Counting the bound states of the well r e^(−r) + r e^(−3r)

In the continuum in three dimensions, H = −∇² + V(r) (ħ = 1, mass ½), with V(r) = −40(r e^(−r) + r e^(−3r)). For E = 0, −4 and −8, limit the number N(ℓ) of levels below E with angular momentum ℓ, and the total Σ(2ℓ + 1)N(ℓ).

Limits and their constants are rounded outwards to the digits shown (lower ones down, upper ones up), before being turned into whole counts. The tables' limits and the percentages come from the printed numbers.

In t = ln r, N(ℓ) counts the levels of −d²/dt² − q below −λ², where λ = ℓ + ½ and q = r²(E − V). At E = 0, q = 40r³(1 + e^(−2r))e^(−r), which peaks at r ≈ 3.0. As q ≤ 53.91 ≤ 7.5², only ℓ ≤ 6 can count (Hardy). Each nodal interval needs its own share of ∫q₊^p dt, where q₊ = max(q, 0) (Bargmann for p = 1, otherwise Glaser–Martin–Grosse–Thirring):
∫q₊ dt = 2240/27 ≈ 82.963, times 1/2, gives N ≤ 41.49/λ
∫q₊² dt = 3011125/972 ≈ 3097.9, times 3/16, gives N ≤ 580.9/λ³
∫q₊⁴ dt ≈ 6287900, times 945/8192, gives N ≤ 725400/λ⁷
Solvable wells in t, with y ∝ r^b, give both limits. Morse's c + A(2y − y²) has ⌈(√A − √(λ² − c))/|b| − ½⌉ levels. Pöschl and Teller's c + Ay/(1 + y)² has ⌈(√(A + b²/4) − 2√(λ² − c))/b − ½⌉ levels. A negative count means none. Interval arithmetic proves:
(a) Aimed at ℓ = 4, y = √(r/3) allows q ≥ −178.87 + 230(2y − y²), so N ≥ ⌈29.831 − 2√(λ² + 178.87)⌉.
(b) Aimed at ℓ = 0, y = (r/2.5)^(5/2) allows q ≥ −4.21 + 204y/(1 + y)², so N ≥ ⌈5.234 − 4√(λ² + 4.21)/5⌉.
(c) Aimed at ℓ = 4, y = (r/2.8)³ allows q ≤ 9.27 + 200y/(1 + y)², so N ≤ ⌈4.241 − 2√(λ² − 9.27)/3⌉ for λ² > 9.27.
(d) Aimed at ℓ = 0, y = (r/2.5)^(5/2) allows q ≤ 268y/(1 + y)², so N ≤ ⌈6.068 − 4λ/5⌉.
The table has the three integral limits that depend on λ, which are to be rounded down, and the lettered ones, which are to be rounded up. Then come the range that all the limits prove, and the true N from a validated node count.
ℓ | p=1 | p=2 | p=4 | (a) | (b) | (c) | (d) | proved | N
0 | 82.98 | 4650 | 92900000 | 3.06 | 3.54 | none | 5.67 | 4–6 | 5
1 | 27.7 | 173 | 42500 | 2.91 | 3.20 | none | 4.87 | 4–5 | 4
2 | 16.6 | 37.2 | 1190 | 2.61 | 2.64 | none | 4.07 | 3–5 | 4
3 | 11.9 | 13.6 | 113 | 2.18 | 1.98 | 3.10 | 3.27 | 3–4 | 3
4 | 9.22 | 6.38 | 19.5 | 1.60 | 1.27 | 2.04 | 2.47 | 2–3 | 2
5 | 7.55 | 3.50 | 4.77 | 0.90 | 0.53 | 1.19 | 1.67 | 1–2 | 2
6 | 6.39 | 2.12 | 1.48 | 0.09 | −0.22 | 0.42 | 0.87 | 1 | 1
The total, 111, is bracketed by 4 + 12 + 15 + 21 + 18 + 11 + 13 = 94 and 6 + 15 + 25 + 28 + 27 + 22 + 13 = 136. For ℓ ≤ 6, Bargmann alone allows 556, and all the integrals 420. Numerically, as λ rises from ½, N drops at λ ≈ 1.4576, 2.9070, 4.2450, 5.5209 and 6.7555. These have Σλ ≈ 20.8860 and Σλ³ ≈ 580.736, which are 50% and 99.97% of their Lieb–Thirring limits, 41.49 and 580.9.

At E = −4, q = −4r² + 40r³e^(−r) + 40r³e^(−3r), which peaks at r ≈ 2.2 and vanishes at 0.0558 and 3.58. As q ≤ 28.45 ≤ 5.5², only ℓ ≤ 4 can count. The integrals are about 32.823, 656.01 and 374230, so N ≤ 16.42/λ, 123.1/λ³ and 43170/λ⁷.
(a) Aimed at ℓ = 0, y = (r/2.2)^(3/2) allows q ≥ −3.62 + 31(2y − y²), so N ≥ ⌈3.211 − 2√(λ² + 3.62)/3⌉.
(b) Aimed at ℓ = 3, y = (r/2)⁴ allows q ≤ 7.8 + 92y/(1 + y)², so N ≤ ⌈1.950 − √(λ² − 7.8)/2⌉ for λ² > 7.8.
(c) Aimed at ℓ = 0, y = (r/1.7)³ allows q ≤ 0.06 + 152y/(1 + y)², so N ≤ ⌈3.640 − 2√(λ² − 0.06)/3⌉.
ℓ | p=1 | p=2 | p=4 | (a) | (b) | (c) | proved | N
0 | 32.9 | 985 | 5530000 | 1.89 | none | 3.35 | 2–4 | 3
1 | 10.95 | 36.5 | 2530 | 1.59 | none | 2.66 | 2–3 | 2
2 | 6.57 | 7.88 | 70.8 | 1.11 | none | 1.99 | 2 | 2
3 | 4.70 | 2.88 | 6.71 | 0.55 | 0.90 | 1.32 | 1 | 1
4 | 3.65 | 1.36 | 1.16 | −0.05 | 0.19 | 0.65 | 0–1 | 1
The total, 35, is bracketed by 2 + 6 + 10 + 7 = 25 and 4 + 9 + 10 + 7 + 9 = 39.

At E = −8, q = −8r² + 40r³e^(−r) + 40r³e^(−3r), which peaks at r ≈ 1.7 and vanishes at 0.128 and 2.55. As q ≤ 14.01 ≤ 4.5², only ℓ ≤ 3 can count. The integrals are about 14.4344, 142.33 and 19659, so N ≤ 7.218/λ, 26.69/λ³ and 2268/λ⁷.
(a) Aimed at ℓ = 2, y = (r/1.6)^(5/4) allows q ≥ −9.79 + 23(2y − y²), so N ≥ ⌈3.336 − 4√(λ² + 9.79)/5⌉.
(b) Aimed at ℓ = 0, y = (r/1.7)² allows q ≥ −0.35 + 14(2y − y²), so N ≥ ⌈1.370 − √(λ² + 0.35)/2⌉.
(c) Aimed at ℓ = 2, y = (r/1.5)⁴ allows q ≤ 2.65 + 52y/(1 + y)², so N ≤ ⌈1.371 − √(λ² − 2.65)/2⌉ for λ² > 2.65.
(d) Aimed at ℓ = 0, y = (r/1.5)³ allows q ≤ 0.12 + 60y/(1 + y)², so N ≤ ⌈2.130 − 2√(λ² − 0.12)/3⌉.
ℓ | p=1 | p=2 | p=4 | (a) | (b) | (c) | (d) | proved | N
0 | 14.5 | 214 | 291000 | 0.80 | 0.98 | none | 1.89 | 1–2 | 2
1 | 4.82 | 7.91 | 133 | 0.56 | 0.56 | none | 1.16 | 1–2 | 1
2 | 2.89 | 1.71 | 3.72 | 0.13 | 0.08 | 0.43 | 0.48 | 1 | 1
3 | 2.07 | 0.63 | 0.36 | −0.42 | −0.41 | −0.17 | −0.19 | 0 | 0
The total, 10, is bracketed by 1 + 3 + 5 = 9 and 2 + 6 + 5 = 13.